The vertical doublet–quartet gap of AlB⁺, by partitioning

AlB⁺ has a bond of 2.79 Å, with z pointing from Al to B. Ĥ is the Coulomb Hamiltonian of 5 electrons (12 more are frozen) in 8 orbitals: 5σ² 6σ² 7σ¹ of Hartree–Fock (ROHF) in cc-pVTZ, and the 5 virtual combinations closest to the STO-3G space. Its rounded integrals define a finite-basis problem, not the continuum one. Energies are in mEh, with totals counted from E(ROHF) = −266.221 Eh. The spin-averaged Fock levels are 5σ −742 (81% on B), 6σ −593 (84% on Al), 7σ −321 (86% on B), 2π −58 (92% on B), 3π 25 (92% on Al) and 8σ 84 (83% on Al). Percentages are uncertified weights of orbitals on atoms and, below, of vectors in excitations i → a of the ROHF determinant (only the largest are listed). The active orbitals are then relaxed to minimize the mean energy of the two states below (CASSCF), and keep their names.

Bound G = E(quartet) − E(doublet) between the lowest states of each spin in these orbitals (labels in C₂v), from growing sets of perturbatively selected configurations. Bounds are rounded outwards. Widths are taken from the printed bounds; other table entries, intermediate steps and diagnostics use unrounded values.

As an exception, the bounds on G come from the printed bounds on the two energies. The Ritz bound U is rounded up.

Each set starts from the heaviest configuration in its spin's lowest state, as found by an untimed diagonalization. The kept configurations give a Ritz bound U, with residual r. Replacing Ĥ's block among the others by anything smaller gives a lower bound, as a small Schur complement. Two choices are a flat floor q, and a scaled diagonal U + κ(D − U), with D each configuration's mean energy. The best q and κ are found from that whole block, and proved by Cholesky factorizations. For small r, the scaled bound is usually about U − e₂/κ, where e₂ = Σr²/(D − U) is the second-order correction.

The doublet (264 ²A₁ states) starts from ROHF's occupations. Its largest second-order terms are 18.3 (5σ² → 2π²), 18.2 (6σ² → 3π²) and 6.98 (5σ 6σ → 2π 3π). With a residual norm of 204.79 and q = 70, the flat bound is 35.64 − √(34.36² + 204.79²) ≈ −172.1.
kept | ms | U | ‖r‖ | q | flat bound | e₂ | κ | scaled bound | state that limits κ
1 | 10 | 1.3 | 205 | 70 | −172.1 | 70.0 | 0.19 | −153.4 | 35% 6σ → 7σ
4 | 9 | −24.4 | 171 | 71 | −156.9 | 45.1 | 0.25 | −133.2 | 34% 6σ → 7σ
12 | 8 | −39.8 | 140 | 115 | −130.8 | 28.0 | 0.37 | −105.2 | 24% 5σ 6σ → 2π 3π
28 | 9 | −55.8 | 99.4 | 116 | −145.2 | 12.1 | 0.39 | −91.9 | 43% 6σ 7σ → 2π 3π
62 | 11 | −67.0 | 60.0 | 250 | −83.0 | 3.49 | 0.55 | −74.9 | 17% 5σ 6σ² → 7σ 2π²
119 | 17 | −70.3 | 31.7 | 524 | −72.3 | 0.852 | 0.59 | −72.0 | 38% 5σ 6σ² 7σ → 2π³ 3π
With 62 kept, the scaled bound is 3.6 under the uncertified −71.289, and the flat one 12. Plain U − e₂ is no bound: with 1 kept it gives −68.7, above that −71.289.

The quartet (126 ⁴B₁ states) starts from 6σ → 2π. Left outside is a state that is 50% 5σ → 2π, too low for a useful κ. With a residual norm of 227.43 and q = 75, the flat bound is 143.86 − √(68.86² + 227.43²) ≈ −93.8.
kept | ms | U | ‖r‖ | q | flat bound | e₂ | κ | scaled bound | state that limits κ
1 | 2 | 212.8 | 227 | 75 | −93.8 | – | – | – | 50% 5σ → 2π
3 | 3 | 89.7 | 157 | 218 | −20.9 | 49.0 | 0.36 | −5.6 | 31% 5σ 6σ → 2π 8σ
11 | 2 | 62.0 | 119 | 256 | −4.6 | 21.0 | 0.42 | 12.2 | 49% 5σ 6σ 7σ → 2π² 3π
17 | 3 | 54.8 | 105 | 257 | −1.9 | 15.3 | 0.44 | 16.4 | 50% 5σ 6σ 7σ → 2π² 3π
33 | 3 | 40.8 | 45.2 | 268 | 9.9 | 2.57 | 0.48 | 29.1 | 51% 5σ 6σ 7σ → 2π² 3π
60 | 4 | 38.0 | 19.5 | 295 | 31.9 | 0.428 | 0.56 | 36.8 | 56% 5σ 6σ 7σ → 2π² 3π
With 33 kept, the scaled bound is 8.3 under the uncertified 37.407, and the flat one 28. Plain U − e₂ is no bound: with 3 kept it gives 40.7, above that 37.407. Ignoring the signs outside the kept 33, as Gershgorin's discs do, would cut κ from 0.48 to −0.02.

Factorizations show that no other symmetry of either spin in this space falls below its bound. Row by row, with the better lower bound, G lies in [−95.1, 366.2], [18.8, 222.9], [52.0, 167.2], [72.2, 146.7], [96.1, 115.7] and [107.1, 110.0]. The last is [2.914, 2.994] eV, with a width of 2.7% of the uncertified |G| = 108.7 mEh. In this space the doublet is lower, as row 2 is the first to show.

Varying Al–B, with new orbitals and about 45% kept:
Al–B | doublet | energy | quartet | energy | G
2.40 Å | ²A₁, 87% ROHF's occupations | [−63.1, −61.3] | ⁴B₁, 71% 6σ → 2π | [11.9, 13.8] | [73.2, 76.9]
2.79 Å | ²A₁, 87% ROHF's occupations | [−72.0, −70.3] | ⁴B₁, 51% 6σ → 2π | [36.8, 38.0] | [107.1, 110.0]
3.30 Å | ²A₁, 88% ROHF's occupations | [−68.73, −67.76] | ⁴B₁, 67% 5σ → 2π | [50.72, 51.18] | [118.48, 119.91]
3.80 Å | ²A₁, 89% ROHF's occupations | [−62.92, −62.55] | ⁴B₁, 68% 5σ → 3π | [54.64, 54.96] | [117.19, 117.88]
4.50 Å | ²A₁, 89% ROHF's occupations | [−57.084, −57.076] | ⁴B₁, 88% 6σ → 3π | [57.730, 57.733] | [114.806, 114.817]

So G is higher at 3.30 Å than at any other value shown.